Ten impenetrable particles of unequal masses

Point particles of masses 4, 3, 4, 4, 3, 3, 3, 4, 4 and 4 keep that order in a hard box of length 1. H = −Σ(1/mᵢ)∂ᵢ², and ψ vanishes at every contact, so this is a billiard in a 10-simplex. Bound its ground energy E, in units of π².

Bounds are rounded outwards (lower ones down, upper ones up). Percentages come from the printed bounds.

Equal masses m are free fermions with E = 385/m, and adding mass lowers E, so 385/4 ≤ E ≤ 385/3.

Let s₀, …, s₁₀ be the gaps. Their product φ is positive, and its local energy Hφ/φ, whose minimum is a lower bound (Barta), is 1/(2s₀s₁) + 2/(3s₁s₂) + 1/(2s₂s₃) + 1/(2s₃s₄) + 2/(3s₄s₅) + 2/(3s₅s₆) + 2/(3s₆s₇) + 1/(2s₇s₈) + 1/(2s₈s₉) + 1/(2s₉s₁₀). Apply AM–GM with the weights (8, 7, 6, 6, 7, 7, 7, 6, 6, 8)/68. The resulting monomial is least at s = (8, 15, 13, 12, 13, 14, 14, 13, 12, 14, 8)/136, so π²E ≥ 8×68³/(8¹⁶·12²⁴·13³⁹·14⁴²·15¹⁵·21²⁸·24²⁴·32¹⁶)^(1/68), or E ≥ 66.22.

Dropping the kinetic energy of every (k + 1)-th particle turns it into a wall that may stand anywhere. A block between walls costs e/length², and by Hölder the blocks together cost at least (Σ∛e)³. Unequal blocks are triangles and tetrahedra, certified by finite elements. Their e and all cube roots are rounded down.

k | frozen particles | blocks' masses and e | cost
1 | 1, 3, 5, 7, 9 | (3) 1/3; (4) 1/4; (3) 1/3; (4) 1/4; (4) 1/4 | (0.693 + 0.629 + 0.693 + 0.629 + 0.629)³ ≥ 35.06
1 | 2, 4, 6, 8, 10 | (4) 1/4; (4) 1/4; (3) 1/3; (3) 1/3; (4) 1/4 | (0.629 + 0.629 + 0.693 + 0.693 + 0.629)³ ≥ 35.06
2 | 1, 4, 7, 10 | (3, 4) 1.450; (3, 3) 5/3; (4, 4) 5/4 | (1.131 + 1.185 + 1.077)³ ≥ 39.06
2 | 2, 5, 8 | (4) 1/4; (4, 4) 5/4; (3, 3) 5/3; (4, 4) 5/4 | (0.629 + 1.077 + 1.185 + 1.077)³ ≥ 62.47
2 | 3, 6, 9 | (4, 3) 1.450; (4, 3) 1.450; (3, 4) 1.450; (4) 1/4 | (1.131 + 1.131 + 1.131 + 0.629)³ ≥ 65.06
3 | 1, 5, 9 | (3, 4, 4) 3.888; (3, 3, 4) 4.237; (4) 1/4 | (1.572 + 1.618 + 0.629)³ ≥ 55.69
3 | 2, 6, 10 | (4) 1/4; (4, 4, 3) 3.888; (3, 4, 4) 3.888 | (0.629 + 1.572 + 1.572)³ ≥ 53.71
3 | 3, 7 | (4, 3) 1.450; (4, 3, 3) 4.237; (4, 4, 4) 7/2 | (1.131 + 1.618 + 1.518)³ ≥ 77.69
3 | 4, 8 | (4, 3, 4) 3.835; (3, 3, 3) 14/3; (4, 4) 5/4 | (1.565 + 1.671 + 1.077)³ ≥ 80.23

Each particle moves in k of its k + 1 rows, so E ≥ 35.06 + 35.06 ≥ 70.12, E ≥ (39.06 + 62.47 + 65.06)/2 ≥ 83.29 and E ≥ (55.69 + 53.71 + 77.69 + 80.23)/3 ≥ 89.10. From above, try Πsᵃ, with a power a for each gap.

gap | adjacent Σ1/m | a | Σ(1/m)/(2a − 1) | mean s
s₀ | 1/4 | 5/4 | 1/6 | 3.5/43 = 0.081
s₁ | 1/4 + 1/3 = 7/12 | 3/2 | 7/24 | 4/43 = 0.093
s₂ | 1/3 + 1/4 = 7/12 | 3/2 | 7/24 | 4/43 = 0.093
s₃ | 1/4 + 1/4 = 1/2 | 3/2 | 1/4 | 4/43 = 0.093
s₄ | 1/4 + 1/3 = 7/12 | 3/2 | 7/24 | 4/43 = 0.093
s₅ | 1/3 + 1/3 = 2/3 | 3/2 | 1/3 | 4/43 = 0.093
s₆ | 1/3 + 1/3 = 2/3 | 3/2 | 1/3 | 4/43 = 0.093
s₇ | 1/3 + 1/4 = 7/12 | 3/2 | 7/24 | 4/43 = 0.093
s₈ | 1/4 + 1/4 = 1/2 | 3/2 | 1/4 | 4/43 = 0.093
s₉ | 1/4 + 1/4 = 1/2 | 3/2 | 1/4 | 4/43 = 0.093
s₁₀ | 1/4 | 5/4 | 1/6 | 3.5/43 = 0.081

With Σ(2a + 1) = 43 and the fourth column's sum, Dirichlet's integral gives π²E ≤ 42×41×(35/12)/4. A polynomial factor improves on it:

degree | terms | E ≤ | excess over 96.25 | time
0 | 1 | 127.3 | 32% | 8 ms
1 | 11 | 125.4 | 30% | 9 ms
2 | 66 | 117.4 | 22% | 20 ms
3 | 286 | 115.0 | 19% | 0.2 s

So 96.25 ≤ E ≤ 115.0, where the lower bound is the equal-mass one, which no later step beats. The last trial state has the mean gaps (0.072, 0.095, 0.095, 0.092, 0.096, 0.101, 0.100, 0.096, 0.091, 0.090, 0.072).